Four particles on a line with contact forces, of masses 1, 1, 1 and 3

In the 1D continuum (ħ = 1), four particles with masses 1, 1, 1 and 3 have
H = p₁²/2 + p₂²/2 + p₃²/2 + p₄²/6 + δ(x₁₂) − 2δ(x₁₃) − 2δ(x₁₄) − 2δ(x₂₃) − 2δ(x₂₄) − δ(x₃₄).
E is the bottom of the spectrum at zero total momentum, with no exchange symmetry imposed. Here xᵢⱼ = xᵢ − xⱼ.

Final and intermediate bounds are rounded outwards (lower ones down, upper ones up). Percentage gaps come from the printed bounds.

1. Pairs. If the momentum k is conjugate to a separation x, the lowest level of ak² − gδ(x) is −g²/(4a). A sum of such terms is at least the sum of their minima, and repulsions can be dropped. If each particle splits its kinetic energy equally among its attractive pairs, they get a = 5/12, 11/36, 5/12, 11/36, 2/9, and E ≥ −(2·4/(5/12) + 2·4/(11/36) + 1/(2/9))/4 = −5487/440 ≥ −12.471.

2. Local energy. The kinks of ψ = exp(−(1/4)(−2|x₁₂| + 4|x₁₃| + 6|x₁₄| + 4|x₂₃| + 6|x₂₄| + 3|x₃₄|)) cancel every δ. With the particles in a given order, ψ decays along each gap at a rate that sums the coefficients across it. Let Q = Σ (change of rate at a particle)²/(its mass). With rates in units of 1/4, Hψ/ψ = −(1/32)Q. Up to symmetry the orders are
1234: rates 8, 20, 15; Q = 8² + 12² + 5² + 15²/3 = 308
1243: rates 8, 20, 11; Q = 8² + 12² + 9²/3 + 11² = 356
1324: rates 8, 11, 15; Q = 8² + 3² + 4² + 15²/3 = 164
1342: rates 8, 11, 8; Q = 8² + 3² + 3²/3 + 8² = 140
1423: rates 8, 11, 11; Q = 8² + 3²/3 + 11² = 188
3124: rates 11, 11, 15; Q = 11² + 4² + 15²/3 = 212
By Barta's inequality the worst order, 1243, gives E ≥ −(1/32)·356 = −11.125.

3. The same ψ as a trial state. An order's weight is its relative multiplicity (1 unless marked) over the product of its rates:
Σ weights = 1/2400 + 1/1760 + 1/1320 + 1/704 + 1/968 + 1/1815 ≤ 0.0047470,
Σ weights·Q = 308/2400 + 356/1760 + 164/1320 + 140/704 + 188/968 + 212/1815 ≥ 0.96473,
so E ≤ −(1/32)·0.96473/0.0047470 ≤ −6.350.

Result: −11.125 ≤ E ≤ −6.350. Relative to the trial state's total binding, 6.350, the gaps are 96.4% (equal shares) and 75.2% (local energy). Orders equivalent to 1243 hold 12.0% of ψ², and those equivalent to 1342, with the largest weight, hold 29.9%.

The same argument bounds each pair of fragments. Their largest Q (0 for one without attraction) add up to one of these values, each shown for one split:
234 and 1: 10² + 3²/3 + 7² = 152
124 and 3: 4² + 8² + 12²/3 = 128
123 and 4: 2² + 6² + 8² = 104
34 and 12: 3² + 3²/3 = 12
24 and 13: 6² + 6²/3 + 4² + 4² = 80
So the break-up threshold is at least −(1/32)·152 = −4.75, and the cluster is bound by at least 1.6.

Second case. Four particles with masses 1, 1, 3 and 1 have
H = p₁²/2 + p₂²/2 + p₃²/6 + p₄²/2 − δ(x₁₂) − 4δ(x₁₃) + δ(x₁₄) − 4δ(x₂₃) + δ(x₂₄) − 2δ(x₃₄).

1. Pairs. If each particle splits its kinetic energy equally among its attractive pairs, they get a = 1/2, 11/36, 11/36, 5/9, and E ≥ −(1/(1/2) + 2·16/(11/36) + 4/(5/9))/4 = −3133/110 ≥ −28.49.

2. Local energy. The kinks of ψ = exp(−(1/2)(|x₁₂| + 6|x₁₃| − |x₁₄| + 6|x₂₃| − |x₂₄| + 3|x₃₄|)) cancel every δ. With rates in units of 1/2, Hψ/ψ = −(1/8)Q. Up to symmetry the orders are
1234: rates 6, 10, 1; Q = 6² + 4² + 9²/3 + 1² = 80
1243: rates 6, 10, 15; Q = 6² + 4² + 5² + 15²/3 = 152
1324: rates 6, 9, 1; Q = 6² + 3²/3 + 8² + 1² = 104
1342: rates 6, 9, 6; Q = 6² + 3²/3 + 3² + 6² = 84
1423: rates 6, 9, 15; Q = 6² + 3² + 6² + 15²/3 = 156
3124: rates 15, 9, 1; Q = 15²/3 + 6² + 8² + 1² = 176
By Barta's inequality the worst order, 3124, gives E ≥ −(1/8)·176 = −22.

3. The same ψ as a trial state.
Σ weights = 1/60 + 1/900 + 1/54 + 1/324 + 1/810 + 1/135 = 389/8100 ≤ 0.048025,
Σ weights·Q = 80/60 + 152/900 + 104/54 + 84/324 + 156/810 + 176/135 = 3499/675 ≥ 5.1837,
so E ≤ −(1/8)·5.1837/0.048025 ≤ −13.49.

Result: −22 ≤ E ≤ −13.49. Relative to the trial state's total binding, 13.49, the gaps are 111% (equal shares) and 63.1% (local energy). Orders equivalent to 3124 hold 15.4% of ψ², and those equivalent to 1324, with the largest weight, hold 38.6%.

The same argument bounds each pair of fragments. Their largest Q (0 for one without attraction) add up to one of these values, each shown for one split:
234 and 1: 9²/3 + 7² + 2² = 80
124 and 3: 2² + 2² = 8
123 and 4: 7² + 5² + 12²/3 = 122
34 and 12: 3²/3 + 3² + 1² + 1² = 14
24 and 13: 6² + 6²/3 = 48
So the break-up threshold is at least −(1/8)·122 = −15.25, which is too low for −13.49 to prove binding.